An off-centre donor in a parabolic dot

The confinement has ω_x = 0.25, ω_y = 0.25 and ω_z = 0.5. In effective atomic units and without spin, H = ½p² + 0.03125(x − 1)² + 0.03125y² + 0.125z² − 1/r. Enclose E, the lowest level with even parity under y → −y and even parity under z → −z, in the 3D continuum.

Bounds, including intermediate ones, are rounded outwards (lower ones down, upper ones up). Gaps and percentages come from the printed numbers.

Expanded, H = H₀ − 1/r with H₀ = ½p² + 0.03125ρ² + 0.125z² − 0.0625x + 0.03125, where ρ² = x² + y². Its normal modes have Ω = 0.25 along x; Ω = 0.25 along y; Ω = 0.5 along z. So its spectrum in the sector starts at E₀ = 0.5.

Dropping the harmonic terms leaves the Coulomb level n = 1, so E ≥ −1/2. Giving 0.43p² to the attraction puts its level n = 1 at −0.5/0.86. Then H₀ − 0.43p² starts at 0.5·√0.14 ≥ 0.1870. Together, E ≥ −0.3944. From above, the trial function e^(−λr) with nℓ, abs(m) = 1s, 0 has ⟨H⟩ = 0.5λ² − λ + 0.03125 + 0.1875/λ², and λ = 1.2 gives E ≤ −0.3185.

To prove E ≥ ε, show that H − ε has no negative eigenvalue. For a share t of the kinetic energy, write H − ε = [t(p² + λ²)/2 − 1/r] + W. The bracket is diagonal in the Sturmians, which are Coulomb functions with the common exponent λ and ⟨1/r⟩ = 1. Its entries are tλn − 1, with n = radial nodes + ℓ + 1, so only the first few are negative. If W ≥ 0, then W ≥ WP(PWP)⁻¹PW for any projector P (Aronszajn), and with P on a few Sturmians that leaves a finite matrix. For one function φ, with w = ⟨s, Wφ⟩ on each Sturmian s, the determinant changes sign, so that one negative eigenvalue is lifted, if ⟨φ, Wφ⟩ + Σw²/(tλn − 1) < 0. Sturmians left out of a table have w = 0.

Take t = 0.718, λ = 1.3 and ε = −0.3419. Then H₀ − 0.359p² starts at 0.5·√0.282 ≥ 0.26551. That is at least ε + tλ²/2 = 0.26481, so W ≥ 0. For the single Sturmian φ with nℓ, abs(m) = 1s, 0,
  Wφ = [0.3666/r − 0.47185 + 0.03125ρ² + 0.125z² − 0.0625x]φ.
The table has each operator's element between s and φ at λ = 1. By scaling, w is their sum with the weights −0.47185/1.3 ≈ −0.362962, 0.03125/1.3³ ≈ 0.0142239, 0.125/1.3³ ≈ 0.0568958 and −0.0625/1.3² ≈ −0.0369822, plus 0.3666 for s = φ.
s (nℓ, abs(m)) | overlap | ρ² | z² | x | w | tλn − 1 | w²/(tλn − 1)
1s, 0 | 1 | 2 | 1 | 0 | 0.088982 | −0.0666 | −0.11889
2s, 0 | −√2/2 | −3√2 | −3√2/2 | 0 | 0.075612 | 0.8668 | 0.0065957
2p, 1 | 0 | 0 | 0 | −√2 | 0.052301 | 0.8668 | 0.0031557
3s, 0 | 0 | 2√3 | √3 | 0 | 0.14782 | 1.8002 | 0.012138
3p, 1 | 0 | 0 | 0 | √2/2 | −0.026150 | 1.8002 | 3.80e-4
3d, 0 | 0 | −√6 | √6 | 0 | 0.10452 | 1.8002 | 0.0060685
4s, 0 | 0 | −1 | −1/2 | 0 | −0.042672 | 2.7336 | 6.66e-4
4d, 0 | 0 | 1 | −1 | 0 | −0.042672 | 2.7336 | 6.66e-4
The last column and ⟨φ, Wφ⟩ = 0.088982 add up to −2.4e-4 < 0. That lifts the bracket's only negative entry, so E ≥ −0.3419.

Now P takes all Sturmians with n ≤ N. The upper bound is Rayleigh–Ritz's in the same shells, with its own λ, and both are checked in interval arithmetic.
N | functions | λ | t | lower | upper | gap/binding | seconds, given λ
1 | 1 | 1.4 | 0.65 | −0.3414 | −0.318 | 0.028 | 0.02
2 | 3 | 1.8 | 0.44 | −0.3395 | −0.3301 | 0.011 | 0.03
3 | 7 | 1.5 | 0.586 | −0.33784 | −0.3359 | 0.0023 | 0.04
5 | 22 | 1.5 | 0.5859 | −0.337497 | −0.337431 | 7.9e-5 | 0.07
7 | 50 | 2 | 0.3675 | −0.3374762 | −0.3374709 | 6.3e-6 | 0.09
10 | 125 | 2 | 0.3675 | −0.337473111 | −0.337473047 | 7.6e-8 | 0.4
The binding energy obeys 0.837473047 ≤ E₀ − E ≤ 0.837473111, and relative gaps use its lower end. The earlier lower bounds fall short of the best upper one by 19% (free atom), 6.8% (shared kinetic energy) and 0.53% (one-function projection). For a host like ZnSe (mass 0.16, permittivity 9) the energy unit is 53.8 meV, so this level lies about 45.1 meV below E₀.

Perturbation theory from −1/2 adds 7/32 at first order, and −129/1024 (ℓ = 0), −9/1024 (ℓ = 1) and −15/512 (ℓ = 2) at second order. Its total, −0.445, is below the best lower bound by 13% of the binding energy.

Keeping only the lowest angular momenta, at N = 5 and the same λ, with t searched afresh:
max ℓ | its weight in ψ at N = 10 (uncertified) | lower | upper
0 | 0.9908 | −0.33814 | −0.3294
1 | 0.0056 | −0.33803 | −0.3328
2 | 0.0035 | −0.337506 | −0.33727
3 | 6.6e-5 | −0.337503 | −0.33737

The best Ritz function's moments (uncertified), with the first trial's in brackets, are ⟨1/r⟩ ≈ 1.16 (1.20), ⟨x²⟩ ≈ 0.711 (0.694), ⟨y²⟩ ≈ 0.684 (0.694), ⟨z²⟩ ≈ 0.549 (0.694) and ⟨x⟩ ≈ 0.124 (0).

Varying the offset, which leaves E₀ the same:
offset | binding at least | at most
0.1 | 0.86462 | 0.86463
0.6 | 0.85501 | 0.85502
1 | 0.83747 | 0.83748
1.3 | 0.81859 | 0.81861

The sector's lowest level of H + gx is concave in g, and its slope is the mean ⟨x⟩. So the chords between lower bounds at ±g and E ≤ −0.337473047 enclose that mean.
g | lower at g | lower at −g | mean ≥ | ≤
0.02 | −0.335405890 | −0.340368450 | 0.103 | 0.145
0.002 | −0.337229699 | −0.337724799 | 0.1216 | 0.1259
0.0002 | −0.337448395 | −0.337497912 | 0.1232 | 0.1244